Ising model on the stacked triangular lattice, with J₁, J₂, J₃′, W₁, W₂ and h

The infinite stacked triangular lattice consists of the integer points (x, y, z), with metric R² = x² + xy + y² + 2z². Each site has a spin σ = ±1, and H = Σ J σᵢσⱼ + Σ W σᵢσⱼσₖ − Σ h σᵢ, counting each pair once, with couplings labelled by symmetry class. W₁ acts on every image of the equilateral triangle (0,0,0), (1,0,0), (0,1,0) (2 per site). W₂ acts on every image of the triangle (0,0,0), (1,0,0), (1,1,0) (6 per site).

class | R² | example | pairs per site
1 | 1 | (0,0,0) to (1,0,0) | 3
2 | 2 | (0,0,0) to (0,0,1) | 1
3′ | 3 | (0,0,0) to (1,1,0), Δz = 0 | 3

Bound the ground-state energy per site, E₀, for (J₁, J₂, J₃′, W₁, W₂, h) = (3, 1, 1, 1, 1, 9), (12, −11, 12, 3, −3, 68) and (6, −1, 3, 3, −1, 8).

With spatial averages M = ⟨σ⟩, C = ⟨σᵢσⱼ⟩ and T = ⟨σᵢσⱼσₖ⟩, the energy per site is E = 3J₁C₁ + J₂C₂ + 3J₃′C₃′ + 2W₁T₁ + 6W₂T₂ − hM. An inequality that holds in every state of a small cluster can be averaged over all the cluster's symmetry images. That makes it a linear constraint on these moments in any configuration, periodic or not. Below, a, b, c, … are the values on a cluster's sites, in order, and brackets give the classes of their pairs. Each step adds a constraint that the last optimum violates, and minimizes E again. The steps were picked from a wider search, with the final certificate known.

For (3, 1, 1, 1, 1, 9), E = −9M + 9C₁ + C₂ + 3C₃′ + 2T₁ + 6T₂. Term by term, E ≥ −30 at the moments (M, C₁, C₂, C₃′, T₁, T₂) = (1, −1, −1, −1, −1, −1).
On the pair a (0,0,0), b (1,0,0) [in class 1], L₁ = ⟨(1−a)(1−b)⟩ = 1 − 2M + C₁ ≥ 0. It was −2 at the last optimum; now linear programming gives E ≥ −21 at (0, −1, −1, −1, −1, −1).
On the equilateral triangle a (0,0,0), b (1,0,0), c (0,1,0) [all pairs in class 1], ⟨(a+b+c)²⟩ = 3 + 6C₁ ≥ 1, as the sum is odd, so L₂ = 1 + 3C₁ ≥ 0. It was −2; now E ≥ −18 at (1/3, −1/3, −1, −1, −1, −1).
On (0,0,0), (1,1,0) [in class 3′], L₃ = ⟨(1−a)(1−b)⟩ = 1 − 2M + C₃′ ≥ 0. It was −2/3; now E ≥ −16 at (1/3, −1/3, −1, −1/3, −1, −1).
On (0,0,0), (0,0,1) [in class 2], L₄ = ⟨(1−a)(1−b)⟩ = 1 − 2M + C₂ ≥ 0. It was −2/3; now E ≥ −46/3 at (1/3, −1/3, −1/3, −1/3, −1, −1).
On the rhombus a (0,0,0), b (1,0,0), c (0,1,0), d (1,1,0), add these lines, whose means follow the arrows:
  b + c → 2M
  ab + ac + bd + cd → 4C₁
  2ad → 2C₃′
  2(abc + bcd) → 4T₁
  abd + acd → 2T₂
Over 2⁴ states the least sum is −2, so L₅ = 1 + M + 2C₁ + C₃′ + 2T₁ + T₂ ≥ 0. It was −8/3; now E ≥ −38/3 at (1/3, −1/3, −1/3, −1/3, 1/3, −1).
On (0,0,0), (1,0,0), (0,1,0) [all pairs in class 1; abc in T₁], L₆ = ⟨(1−a)(1−b)(1−c)⟩ = 1 − 3M + 3C₁ − T₁ ≥ 0. It was −4/3; now E ≥ −138/13 at (7/13, 1/13, 1/13, 1/13, −5/13, −1).
On the sites of L₅, add:
  −(a + d) → −2M
  2bc − (ab + ac + bd + cd) → −2C₁
  −(abc + bcd) → −2T₁
  2(abd + acd) → 4T₂
Over 2⁴ states the least sum is −2, so L₇ = 1 − M − C₁ − T₁ + 2T₂ ≥ 0. It was −16/13; now E ≥ −17/2 at (1/2, 0, 0, 0, −1/2, −1/2).
The certificate is E + 17/2 = (11/8)L₁ + (7/16)L₃ + L₄ + (41/16)L₅ + (45/32)L₆ + (55/32)L₇, in which no term is negative. From above, a search of periodic cells suggests σ = −1 only at (0,0,0), with periods (1,0,1), (1,0,−1), (0,2,0) (4-site cell). Per cell 6 of 12, 2 of 4 and 6 of 12 pairs are antiparallel, which matches the optimum, so E₀ = −17/2.
Relative to the ordering energy (a uniformly random configuration’s energy minus this one’s), 17/2, the gap went 253%, 147%, 112%, 88%, 80%, 49%, 25%, 0, and dropping one constraint reopens it to 7.2% (L₁), 5.9% (L₃), 12% (L₄), 80% (L₅), 18% (L₆) or 25% (L₇). The simpler choice of σ = −1 only where y + z ≡ 0 mod 2 (2-site cell) has moments (0, −1/3, −1, −1/3, 0, 0), so the certificate's nonzero terms are L₁ = 2/3, L₃ = 2/3 and L₇ = 4/3, and it lies (11/8)·(2/3) + (7/16)·(2/3) + (55/32)·(4/3) = 7/2 above the lower bound.

For (12, −11, 12, 3, −3, 68), E = −68M + 36C₁ − 11C₂ + 36C₃′ + 6T₁ − 18T₂. With L₁ to L₇, E ≥ −707/9 at (1/9, −1/3, 1, −7/9, −1/3, 1).
On (2,0,0), (0,1,0), (1,2,0) [all pairs in class 3′], (a+b+c)² ≥ 1 gives L₈ = 1 + 3C₃′ ≥ 0. It was −4/3; now E ≥ −463/6 at (1/3, −1/4, 1, −1/3, −3/4, 1).
On (0,0,0), (1,0,0), (1,1,0) [ab, bc in class 1; ac in 3′; abc in T₂], L₉ = ⟨(1−a)(1−b)(1−c)⟩ = 1 − 3M + 2C₁ + C₃′ − T₂ ≥ 0. It was −11/6; now E ≥ −137/3 at (1/3, 1/3, 1, −1/3, −1, 1/3).
On (0,0,0), (1,0,0), (0,1,0), add:
  −(a + b + c) → −3M
  −(ab + ac + bc) → −3C₁
  3abc → 3T₁
Over 2³ states the least sum is −3, so L₁₀ = 1 − M − C₁ + T₁ ≥ 0. It was −2/3; now E ≥ −43 at (1/3, 1/9, 1, −1/3, −5/9, −1/9).
On the sites of L₅, add:
  −(b + c) → −2M
  −(ab + ac + bd + cd) → −4C₁
  2ad → 2C₃′
  2(abc + bcd) → 4T₁
  −(abd + acd) → −2T₂
Over 2⁴ states the least sum is −2, so L₁₁ = 1 − M − 2C₁ + C₃′ + 2T₁ − T₂ ≥ 0. It was −8/9; now E ≥ −125/3 at (1/3, 0, 1, −1/3, −1/3, −1/3).
On the centred triangle a (1,−1,0), b (−1,0,0), c (0,0,0), d (0,1,0) [ac, bc, cd in 1; ab, ad, bd in 3′], ⟨(a+b+c+d−1)²⟩ = 5 − 8M + 6C₁ + 6C₃′ ≥ 1, so L₁₂ = 2 − 4M + 3C₁ + 3C₃′ ≥ 0. It was −1/3; now E ≥ −121/3 at (1/3, 1/9, 1, −1/3, −1/9, −1/9).
The certificate is E + 121/3 = 2L₃ + (4/3)L₈ + 15L₉ + 3L₁₁ + 4L₁₂ + 11(1 − C₂). Take σ = −1 only at (0,0,0), (2,0,0), (0,2,0), with periods (0,0,1), (3,0,0), (0,3,0) (9-site cell). Per cell 12 of 27, 0 of 9 and 18 of 27 pairs are antiparallel, which matches the optimum, so E₀ = −121/3.
Relative to the ordering energy, 121/3, the gap went 95%, 91%, 13%, 6.6%, 3.3%, 0, and dropping one constraint reopens it to 0.94% (L₃), 6.6% (L₈), 38% (L₉), 6.6% (L₁₁) or 3.3% (L₁₂). For general couplings the multipliers are (6W₂ + 3h − 12J₁ − 10W₁)/6 on L₃, (18J₃′ − 6J₁ − 14W₁ − 42W₂ − 3h)/18 on L₈, −W₁ − 6W₂ on L₉, W₁ on L₁₁, (3J₁ + 4W₁ + 12W₂)/3 on L₁₂ and −J₂ on (1 − C₂). Varying W₁ alone, the proof holds for 0 ≤ W₁ ≤ 21/5.

For (6, −1, 3, 3, −1, 8), E = −8M + 18C₁ − C₂ + 9C₃′ + 6T₁ − 6T₂. With L₁ to L₁₂, E ≥ −46/3 at (−1/3, −1/3, 1, −1/3, −1/3, 1).
On the sites of L₆, L₁₃ = ⟨(1+a)(1+b)(1+c)⟩ = 1 + 3M + 3C₁ + T₁ ≥ 0. It was −4/3; now E ≥ −310/27 at (−1/27, −5/27, 1, −1/3, −1/3, 11/27).
On a (2,−1,0), b (0,0,0), c (1,0,0), d (2,0,0), e (3,0,0), f (0,1,0), g (1,1,0), k (2,1,0), l (−1,2,0), m (0,2,0), o (1,2,0), p (2,2,0), r (0,3,0), add:
  6g − 2(c + d + f + k + m + o) − 3(a + b + e + l + p + r) → −24M
  6(cd + cf + dk + fm + ko + mo) + 4(ac + ad + bc + bf + de + ek + fl + kp + lm + mr + op + or) + 2(cg + dg + fg + gk + gm + go) → 96C₁
  6(ag + bg + ck + cm + df + do + eg + fo + gl + gp + gr + km) → 72C₃′
  9(cdg + cfg + dgk + fgm + gko + gmo) + 3(acd + bcf + dek + flm + kop + mor) → 72T₁
  −(acg + adg + bcg + bfg + deg + egk + fgl + gkp + glm + gmr + gop + gor) − 6(abc + ade + bfl + ekp + lmr + opr) → −48T₂
Over 2¹³ states the least sum is −72, so L₁₄ = 3 − M + 4C₁ + 3C₃′ + 3T₁ − 2T₂ ≥ 0. It was −14/27; now E ≥ −65/6 at (−1/48, −1/4, 1, −1/3, −3/16, 11/48).
On a cluster of 19 sites, optimized weights (not listed), checked on all 2¹⁹ states, give L₁₅ = 19 − 35M + 39C₁ + 18C₃′ − 3T₁ − 30T₂ ≥ 0. It was −7/3; now E ≥ −41/4 at (1/8, −1/4, 1, 1/4, −5/8, 3/8).
The certificate is E + 41/4 = (45/16)L₅ + (9/16)L₉ + (3/8)L₁₄ + (1/4)L₁₅ + (1 − C₂). Take σ = −1 only at (0,0,0), (3,0,0), (1,1,0), (3,1,0), (0,2,0), (1,2,0), (2,3,0), with periods (0,0,1), (4,0,0), (0,4,0) (16-site cell). Per cell 30 of 48, 0 of 16 and 18 of 48 pairs are antiparallel, which matches the optimum, so E₀ = −41/4.
Relative to the ordering energy, 41/4, the gap went 50%, 12%, 5.7%, 0, and dropping one constraint reopens it to 7.3% (L₅), 1.2% (L₉), 0.19% (L₁₄) or 5.7% (L₁₅). The simpler choice of σ = −1 only where y ≡ 0 mod 2 (2-site cell) has moments (0, −1/3, 1, −1/3, 0, 0), so the certificate's nonzero term is L₁₄ = 2/3, and it lies (3/8)·(2/3) = 1/4 above the lower bound.

The searches whose results were kept took 4 s.